Lower bounds from smaller clusters, for ⁹Be K⁻ π⁻ π⁻

Four point charges move in continuous three-dimensional space, with H = Σ pᵢ²/2mᵢ + Σᵢ<ⱼ qᵢqⱼ/rᵢⱼ and ħ = 1. Particles 1 to 4 are ⁹Be, K⁻, π⁻, π⁻, with charges +4, −1, −1, −1 and masses 79.43, 4.672, 1.321, 1.321 in muon masses, so that energies are in muonic hartree. Only Coulomb forces act, and nothing decays. E is the bottom of the spectrum, at zero total momentum, with identical particles symmetric in space. Labels such as 12 name groups of particles. Bound E by splitting H.

Bounds are rounded outwards (lower ones down, upper ones up). Gaps, and percentages of them, come from the printed numbers.

If H is split into pieces, E is at least the sum of their ground energies. An attraction −g/r with kinetic energy νk²/2, where the momentum k is conjugate to the separation, has the ground energy −g²/(2ν). An isolated pair has ν = 1/mᵢ + 1/mⱼ:
attracting pairs | g | ν | energy alone
12 | 4 | 1/79.43 + 1/4.672 | −35.30
13, 14 | 4 | 1/79.43 + 1/1.321 | −10.40

Drop the repulsions (23, 24, 34) and divide each particle's kinetic energy equally among its attractions. Rounded down, the pairs get ν₁₂ = 0.2182; ν₁₃ = ν₁₄ = 0.7611, so E ≥ −½[16/0.2182 + 2 × 16/0.7611] ≥ −57.69. Better, particle 1 gives all to 12. Then ν₁₂ = 0.2266; ν₁₃ = ν₁₄ = 0.7570, and E ≥ −½[16/0.2266 + 2 × 16/0.7570] ≥ −56.45.

At zero total momentum p₁ can be eliminated, and any combination Σcₙpₙ with cⱼ − cᵢ = 1 (and c₁ = 0) is conjugate to the separation of i and j. A semidefinite program picks
k₁₂ = p₂ + 0.043p₃ + 0.043p₄, ν₁₂ = 0.226
k₁₃ = 0.004p₂ + p₃ + 0.008p₄, ν₁₃ = 0.768
k₁₄ = 0.004p₂ + 0.008p₃ + p₄, ν₁₄ = 0.768
To three decimals, Σνk² is 0.226p₂² + 0.768p₃² + 0.768p₄² + 0.026p₂·p₃ + 0.026p₂·p₄ + 0.025p₃·p₄, and twice the kinetic energy is 0.227p₂² + 0.77p₃² + 0.77p₄² + 0.025p₂·p₃ + 0.025p₂·p₄ + 0.025p₃·p₄. Unrounded, the latter minus the former is positive semidefinite. So E ≥ −½[16/0.226 + 2 × 16/0.768] ≥ −56.24.

A triple can also keep part of a repulsion. Each takes a positive part of the kinetic form, which fixes its three ν (rounded here, with their shares of the isolated values; the rest of each is spent in triples that lack that pair). Its energy is at least inf (hφ)/φ for its Hamiltonian h and any φ > 0 (Barta). Here log φ is a polynomial of 255 terms in compactified distances, and Bernstein expansions verify the infimum. With optimized shares:
123 (and likewise 124): potential −2/r₁₂ − 2.04/r₁₃ + 1/r₂₃, with ν₁₂ = 0.1133 (50%), ν₁₃ = 0.3258 (42%), ν₂₃ = 0.4085 (42%). Its pair 12 alone would have −17.65, and the triple is above −19.566.
134: potential −1.96/r₁₃ − 1.96/r₁₄ + 1/r₃₄, with ν₁₃ = 0.4434 (58%), ν₁₄ = 0.4434 (58%), ν₃₄ = 0.8185 (54%). Its pair 13 alone would have −4.332, and the triple is above −6.242.
So E ≥ −2 × 19.566 − 6.242 ≥ −45.38.

From above, 200 correlated Gaussians give E ≤ −45.19, in ball arithmetic. Relative to that energy:
pieces | E ≥ | gap | seconds
pairs, equal shares | −57.69 | 28% | –
pairs, tuned shares | −56.45 | 25% | –
pairs, mixed momenta | −56.24 | 24% | 0.04
triples | −45.38 | 0.42% | 39
Thus −45.38 ≤ E ≤ −45.19, from the row for triples. Triples close 98% of the gap that pairs leave.

The rest is uncertified. The triples' own trial energies add up to −45.26, so up to about 63% of their gap comes from bounding them, and the rest from the splitting. With the repulsions dropped, the best triples would give about −56.1. In the Gaussian state the repulsion is 6.86 (23, 24) and 2.14 (34), or 81% of the pairs' gap of 11.05. Each triple's mean in that state exceeds its bound. The last column is the loss, relative to |E|, of the best splitting without that triple and its copies.
triple | mean | excess, over all copies | loss without it
123 (×2) | −19.498 | 0.136 | 17%
134 | −6.203 | 0.039 | 5.1%

The relaxations' optimal ⟨1/r⟩, beside the Gaussian state's:
pairs | coupling | pairs' optimum | triples' optimum | Gaussians
12 | −4 | 17.7 | 17 | 17.5
13, 14 | −4 | 5.21 | 3.7 | 3.70
23, 24 | +1 | dropped | 3.4 | 3.43
34 | +1 | dropped | 2.1 | 2.14